Bounds on the spread of a 4a′ hole in formaldehyde oxide

Formaldehyde oxide, H₂COO, has a symmetric H₂C–O unit in the yz plane, with z pointing from C to O, and O′ turned about z by τ from the +y side. It has C–H = 1.09 Å, C–O = 1.26 Å, O–O′ = 1.32 Å, ∠HCO = 117°, ∠COO′ = 120° and τ = 0°. Ĥ is the Coulomb Hamiltonian of 18 electrons (6 more are frozen) in 11 orbitals: 4a′² 5a′² 6a′² 7a′² 8a′² 1a″² 9a′² 10a′² 2a″² of Hartree–Fock (RHF) in cc-pVDZ, and the lowest 2 of the 5 virtual combinations closest to the STO-3G space. Its rounded integrals define a finite-basis problem, not the continuum one. Energies are in eV, with totals counted from E(RHF) = −188.565 Eh. The Fock levels are 4a′ −42.81 (62% on O), 5a′ −32.67 (52% on O′), 6a′ −24.81 (38% on C), 7a′ −20.88 (38% on O), 8a′ −19.36 (30% on O′), 1a″ −18.23 (65% on O), 9a′ −15.69 (37% on O), 10a′ −11.12 (89% on O′), 2a″ −10.21 (76% on O′), 3a″ 3.78 (62% on C) and 11a′ 12.71 (50% on O′). Percentages are uncertified weights of orbitals on sets of like atoms and, below, of vectors in excitations i → a of the RHF determinant (only the largest are listed).

ψ is the lowest of 642 ¹A′ states (in Cs). An electron is suddenly removed from 4a′. Bound the probability F(t) that the ion is left less than t above ψ, from k Lanczos steps on the normalized hole state. Their diagonal and off-diagonal elements a_k and b_k are fixed by its first 2k energy moments (ψ comes from an untimed, verified diagonalization). Bounds are rounded outwards. Widths are taken from the printed bounds; other table entries, intermediate steps and diagnostics use unrounded values.

The 4a′ spin orbital has occupation 0.9986, and its hole spreads over 2760 ²A′ states with mean a₁ = 43.313, against Koopmans' 42.81. The variance, b₁² = 7.197², is 26% 4a′ 1a″ → 3a″, 8.3% 5a′ 2a″ → 3a″ and 8.2% 4a′ 8a′ → 11a′. By Cantelli, F(35) ≤ 7.197²/(7.197² + 8.313²) ≈ 0.429 and F(59) ≥ 15.687²/(7.197² + 15.687²) > 0.825.

With a₂ = 59.611 and b₂ = 17.003, the orthonormal polynomials at t = 47 are p₁ = 3.687/7.197 = 0.5123 and p₂ = (−12.611×0.5123 − 7.197)/17.003 = −0.8032. So a line at 47 can hold at most 1/(1 + 0.5123² + 0.8032²) ≈ 0.525. It does so when the Lanczos matrix is extended to 3×3 with the diagonal element 47 − 17.003×0.5123/(−0.8032) ≈ 57.8, which gives the rounded weights 0.4508 at 37.2, 0.5242 at 47 and 0.0250 at 76.6. By the Chebyshev–Markov–Stieltjes inequalities, its weight below t, without and with that line, encloses the true one: F(47) is in [0.450, 0.976]. No gap is needed.

The chain goes on with (a, b) = (66.2, 27.2), (75.4, 31.4), …, and 32 steps take 270 ms. The table bounds F(t), and its last row the most that any cell of a fine partition of the energy axis can hold:
t | k = 1 | k = 2 | k = 4 | k = 8 | k = 16 | k = 32
35 | [0, 0.429] | [0, 0.257] | [0, 0.226] | [0.002, 0.164] | [0.006, 0.125] | [0.013, 0.086]
39 | [0, 0.736] | [0, 0.690] | [0.002, 0.638] | [0.015, 0.532] | [0.048, 0.406] | [0.094, 0.312]
41 | [0, 0.907] | [0, 0.903] | [0.029, 0.842] | [0.056, 0.794] | [0.104, 0.704] | [0.174, 0.538]
43 | [0, 0.999] | [0.079, 0.952] | [0.140, 0.927] | [0.213, 0.900] | [0.296, 0.872] | [0.379, 0.846]
45 | [0.051, 1] | [0.273, 0.967] | [0.328, 0.952] | [0.468, 0.921] | [0.597, 0.897] | [0.727, 0.871]
47 | [0.207, 1] | [0.450, 0.976] | [0.505, 0.963] | [0.644, 0.933] | [0.741, 0.910] | [0.813, 0.885]
51 | [0.532, 1] | [0.662, 0.988] | [0.722, 0.976] | [0.796, 0.953] | [0.841, 0.932] | [0.866, 0.914]
59 | [0.825, 1] | [0.832, 1] | [0.877, 0.994] | [0.893, 0.989] | [0.912, 0.978] | [0.928, 0.967]
any one line | ≤ 1 | ≤ 0.93 | ≤ 0.84 | ≤ 0.77 | ≤ 0.67 | ≤ 0.55

Diagonalization (uncertified) finds the main lines 0.054 at 38.05 (14% 5a′ 2a″ → 3a″), 0.10 at 42.16 (9.6% 4a′ hole), 0.065 at 42.33 (6.3% 4a′ hole) and 0.13 at 42.36 (14% 4a′ hole). The widest interval left, at t = 43, is 0.64 eV from the line at 42.36. No line has half the weight, but 32 steps do not prove it.

For each hole, the same bounds on F at a window's two ends bound the weight in it:
hole | occupation | a₁ | b₁ | k | heaviest Ritz line | window | weight in it
4a′ | 0.999 | 43.31 | 7.20 | 32 | 0.424 at 43.19 | 41 to 45 | [0.190, 0.697]
5a′ | 0.998 | 33.24 | 6.81 | 32 | 0.371 at 29.92 | 28 to 32 | [0.164, 0.714]
6a′ | 0.999 | 24.45 | 5.76 | 32 | 0.538 at 21.53 | 20 to 24 | [0.529, 0.677]
7a′ | 0.999 | 20.62 | 5.80 | 32 | 0.462 at 18.19 | 16 to 20 | [0.603, 0.775]
8a′ | 0.995 | 19.61 | 5.98 | 32 | 0.377 at 18.40 | 16 to 20 | [0.724, 0.866]
1a″ | 0.980 | 19.10 | 6.38 | 32 | 0.555 at 17.91 | 16 to 20 | [0.564, 0.584]
9a′ | 0.993 | 16.01 | 5.91 | 32 | 0.878 at 14.37 | 12 to 16 | [0.877, 0.881]
10a′ | 0.999 | 12.12 | 6.72 | 32 | 0.828 at 9.63 | 8 to 12 | [0.827, 0.828]
2a″ | 0.950 | 11.29 | 6.29 | 32 | 0.895 at 9.54 | 8 to 12 | [0.894, 0.896]